Bounds on Li₂He⁶⁺ (isosceles triangle with apex angle 90°, R = 0.6 bohr) carried over from other molecules

Two electrons move in the continuum around fixed nuclei: Li(1) and Li(2) are each a distance R from He, at an angle of 90°, where R = 0.6. In atomic units Ĥ = h₁ + h₂ + 1/r₁₂, with h = −∇²/2 − 3/r_Li(1) − 2/r_He − 3/r_Li(2). Energies omit the nuclear repulsion, 2·6/0.6 + 9/0.8485 ≈ 30.607. The point group is C2v, with Li(1) at (0, 0.42, −0.11), He at (0, 0, 0.32) and Li(2) at (0, −0.42, −0.11). How well do certified results for other charges and sizes bound the energy E of its lowest singlet and triplet, with no new integral?

Bounds are rounded outwards (lower ones down, upper ones up), with L/κ and its weighted sum rounded down and the cost of missing charge up. Percentages come from the printed numbers.

Let another molecule have the certified lower bound L, and fit on some of these centres when enlarged κ times. Scaling gives κT − ΣZ/r + 1/r₁₂ ≥ L/κ with its charges Z, where T is the kinetic energy. Averaging over equivalent placings shares those charges out. From a library of solved molecules of comparable charge and size, a linear program picks some, with weights w that use no more repulsion than Ĥ has (Σw ≤ 1), and leave a share t = 1 − Σwκ ≥ 0 of T. If charges totalling z are missing once w is rounded down, they and tT are bounded like a hydrogenic atom, which costs z²/t for singlets and 5z²/(8t) for triplets. Then E is at least Σ wL/κ less that cost. Each row names a molecule, its charges and the centres that it is put on, and κ is the first two centres' distance here over that in the molecule (rounded up if irrational).

singlets of diatomics | L | κ | Z at Li(1) | Z at He | L/κ | w
Li₂⁴⁺ (3, 3) on Li(1), He | −16.541 | 0.6/0.8 = 0.75 | 1.5 | 3 | −22.055 | 0.344
Be₂⁶⁺ (4, 4) on Li(1), Li(2) | −26.344 | 0.848528/0.8 ≈ 1.06067 | 4 | 0 | −24.838 | 0.125
Be₂⁶⁺ (4, 4) on Li(1), Li(2) | −23.854 | 0.848528/1 ≈ 0.84853 | 4 | 0 | −28.113 | 0.391
NC¹¹⁺ (7, 6) on He, Li(1) | −90.585 | 0.6/0.3 = 2 | 3 | 7 | −45.293 | 0.137
weighted sum |  | 0.99635898 | 2.991 | 1.991 | −27.8890 | 0.997

With z = 2·0.009 + 0.009 and t = 0.00364102, E ≥ −27.8890 − 0.2003 = −28.0893.

singlets of up to three centres | L | κ | Z at Li(1) | Z at He | L/κ | w
He₂H³⁺ (2, 1, 2) on Li(1), He, Li(2) | −9.924 | 0.6/0.8 = 0.75 | 2 | 1 | −13.232 | 0.4
Li₂H⁵⁺ (3, 1, 3) on Li(1), He, Li(2) | −19.739 | 0.6/0.6 = 1 | 3 | 1 | −19.739 | 0.1
Li₃⁷⁺ (3, 3, 3) on Li(1), He, Li(2) | −32.164 | 0.6/0.5 = 1.2 | 3 | 3 | −26.804 | 0.1
Be₂Li⁹⁺ (4, 3, 4) on Li(1), He, Li(2) | −42.540 | 0.6/0.5 = 1.2 | 4 | 3 | −35.450 | 0.4
weighted sum |  | 1 | 3 | 2 | −24.1271 | 1

No charge is missing, so E ≥ −24.1271. From above, the library's best singlet trial function for this shape, that of Be₂Li⁹⁺ (4, 3, 4) on Li(1), He, Li(2), with κ = 1.2, has T ≤ 16.592, 1/r₁₂ ≤ 2.255 and Σ1/r ≥ 5.478 at Li(1)/Li(2) and 5.851 at He, so E ≤ 16.592/1.2² + (2.255 − 6·5.478 − 2·5.851)/1.2 ≤ −23.740.

triplets of diatomics | L | κ | Z at Li(1) | Z at He | L/κ | w
Li₂⁴⁺ (3, 3) on Li(1), He | −14.232 | 0.6/0.8 = 0.75 | 1.5 | 3 | −18.976 | 0.63
Be₂⁶⁺ (4, 4) on Li(1), Li(2) | −22.842 | 0.848528/1 ≈ 0.84853 | 4 | 0 | −26.920 | 0.099
BBe⁷⁺ (5, 4) on He, Li(1) | −32.201 | 0.6/0.6 = 1 | 2 | 5 | −32.201 | 0.021
NC¹¹⁺ (7, 6) on Li(1), Li(2) | −64.974 | 0.848528/0.5 ≈ 1.69706 | 6.5 | 0 | −38.287 | 0.247
weighted sum |  | 0.99667829 | 2.9885 | 1.995 | −24.7531 | 0.997

With z = 2·0.0115 + 0.005 and t = 0.00332171, E ≥ −24.7531 − 0.1476 = −24.9007.

triplets of up to three centres | L | κ | Z at Li(1) | Z at He | L/κ | w
He₃⁴⁺ (2, 2, 2) on Li(1), He, Li(2) | −11.322 | 0.6/0.8 = 0.75 | 2 | 2 | −15.096 | 6/19
Li₂H⁵⁺ (3, 1, 3) on Li(1), He, Li(2) | −17.279 | 0.6/0.6 = 1 | 3 | 1 | −17.279 | 7/19
Be₂Li⁹⁺ (4, 3, 4) on Li(1), He, Li(2) | −37.580 | 0.6/0.5 = 1.2 | 4 | 3 | −31.317 | 5/19
Be₃¹⁰⁺ (4, 4, 4) on Li(1), He, Li(2) | −47.062 | 0.6/0.4 = 1.5 | 4 | 4 | −31.375 | 1/19
weighted sum |  | 1 | 3 | 2 | −21.0258 | 1

No charge is missing, so E ≥ −21.0258. From above, the library's best triplet trial function for this shape, that of Be₂Li⁹⁺ (4, 3, 4) on Li(1), He, Li(2), with κ = 1.2, has T ≤ 21.696, 1/r₁₂ ≤ 1.489 and Σ1/r ≥ 5.788 at Li(1)/Li(2) and 4.817 at He, so E ≤ 21.696/1.2² + (1.489 − 6·5.788 − 2·4.817)/1.2 ≤ −20.660.

Solving this system directly shows the losses. In brackets is each bound's distance from the direct upper bound, relative to the ionization energy (the ion's ground energy, from a separate trial function, less this level's upper bound: −12.866 + 23.898 = 11.032 for ¹A₁, −12.866 + 20.827 = 7.961 for ³B₂):

spin | direct enclosure | direct, without electron repulsion | carried lower bounds | carried upper bound
singlet | [−23.8987761, −23.8987610] | −25.750 (17%) | −28.0893 (38%), −24.1271 (2.1%) | −23.740 (1.4%)
triplet | [−20.8279000, −20.8278788] | −22.029 (15%) | −24.9007 (51%), −21.0258 (2.5%) | −20.660 (2.1%)

The carried bounds alone put the triplet at least 2.7142 above the singlet.